A nuclear rotor with two frozen quasiparticles at spin 21: bounds from sums of squares

A rigid core with rotational constants a_k = 4, 12, 3 carries a fixed angular momentum j = (11/2, 0, 13/2). Its energy is Σ a_k (S_k − j_k)², less the constant 247.75. On the 43 states of S = 21, with [S_x, S_y] = iS_z,
H = 4 S_x² + 12 S_y² + 3 S_z² − 44 S_x − 39 S_z.
Bound the lowest eigenvalue E.

Bounds are rounded outwards (lower ones down, upper ones up). Gaps and percentages come from the printed numbers, unless stated otherwise.

A coherent state along the unit vector n has ⟨S_x²⟩ = 430.5 n_x² + 10.5, so ⟨H⟩ = 1722 n_x² + 5166 n_y² + 1291.5 n_z² − 924 n_x − 819 n_z + 199.5. At n = (0.51, 0, √0.7399), E ≤ 427.3. At the unrounded minimum the curvatures of ⟨H⟩/S are 75.68 and 414.3, so harmonic fluctuations would lower its 427.25 by (√414.3 − √75.68)²/4, to 393.29 (uncertified). With m the projection on the unrounded best n, the states m = 20 and 19 lie 245 and 481 above m = 21, and |⟨21|H|19⟩| ≈ 121. Mixing m ≥ 19 gives E ≤ 398.44, m ≥ 17 gives E ≤ 393.19, m ≥ 13 gives E ≤ 391.95 and m ≥ 5 gives E ≤ 391.90.

Berezin–Lieb. H is an integral over coherent-state projectors, which resolve the identity, of a function found by S_x → 22 n_x and S_x² → 22·22.5 n_x² − 11. So E is at least that function's minimum on the sphere. The function is 1980 n_x² + 5940 n_y² + 1485 n_z² − 968 n_x − 858 n_z − 209. Adding −990 (n² − 1) and completing squares, E ≥ −209 + 990 − 484²/990 − 429²/495 ≥ 172.5.

Real squares. Adding −1.95 times the Casimir S_x² + S_y² + S_z² = 462 gives H − 900.9 = 2.05 S_x² + 10.05 S_y² + 1.05 S_z² − 44 S_x − 39 S_z. Completing each square, E ≥ 900.9 − 22²/2.05 − 19.5²/1.05 ≥ 302.6. Equality would need the sharp values S_x ≈ 10.7, S_y = 0 and S_z ≈ 18.6, against ΔS_x ΔS_y ≥ |⟨S_z⟩|/2 ≈ 9.3.

Complex squares are positive too, and bring in the commutators:
A = 1.98 S_x + 4.08 iS_y − 21.38, A†A = 3.9204 S_x² + 16.6464 S_y² − 84.6648 S_x − 8.0784 S_z + 457.1044,
B = 0.98 S_z − 1.24 iS_y − 17.46, B†B = 1.5376 S_y² + 0.9604 S_z² − 1.2152 S_x − 34.2216 S_z + 304.8516.
With −2.02 times the Casimir,
H − 933.24 = 1.98 S_x² + 9.98 S_y² + 0.98 S_z² − 44 S_x − 39 S_z = A†A/1.98 + B†B/0.98 + r S_y² − 21.38²/1.98 − 17.46²/0.98,
where r = 9.98 − 4.08²/1.98 − 1.24²/0.98 ≈ 0.0037 > 0. So E ≥ 933.24 − 21.38²/1.98 − 17.46²/0.98 ≥ 391.30.

Diagonalization gives E ≤ 391.8993, which is about 35.4 below the best coherent state's 427.25. Gaps are shares of that 35.4. The ground state's unrounded moments give ⟨A†A/1.98⟩ ≈ 0.11, ⟨B†B/0.98⟩ ≈ 0.46 and ⟨r S_y²⟩ ≈ 0.016. The harmonic estimate is too high by 3.9%. The best sums of squares of polynomials of degree d in the spin give these bounds, beside the (uncertified) moments of their dual solutions. Each row has its own certificate, which isn't printed, so d = 1 can beat the rounded squares above.
d | operators | E ≥ | gap | ⟨S_x²⟩ | ⟨S_y²⟩ | ⟨S_z²⟩ | ⟨S_x⟩ | ⟨S_z⟩ | time
1 | 4 | 391.3244 | 1.6% | 134.80 | 4.31 | 322.89 | 10.79 | 17.78 | 20 ms
2 | 9 | 391.8991 | 0.00056% | 134.31 | 4.39 | 323.30 | 10.78 | 17.78 | 70 ms
exact | – | 391.8992 | – | 134.31 | 4.39 | 323.30 | 10.78 | 17.78 | –

For other spins, with the linear terms multiplied by S/21, the energy, that scale and each method's gap are below. The row S = 21 uses the figures above, and the others unrounded ones.
S | E ≤ | scale | Berezin–Lieb | real squares | d = 1 | d = 2
5 | 45.5 | 8.71 | 638% | 238% | 7.0% | 0.045%
21/2 | 130.3 | 17.9 | 626% | 248% | 3.3% | ≤0.01%
21 | 391.9 | 35.4 | 620% | 252% | 1.6% | 0.00056%
42 | 1308.2 | 70.3 | 618% | 255% | 0.81% | ≤0.01%
84 | 4712.3 | 140 | 616% | 256% | 0.41% | ≤0.01%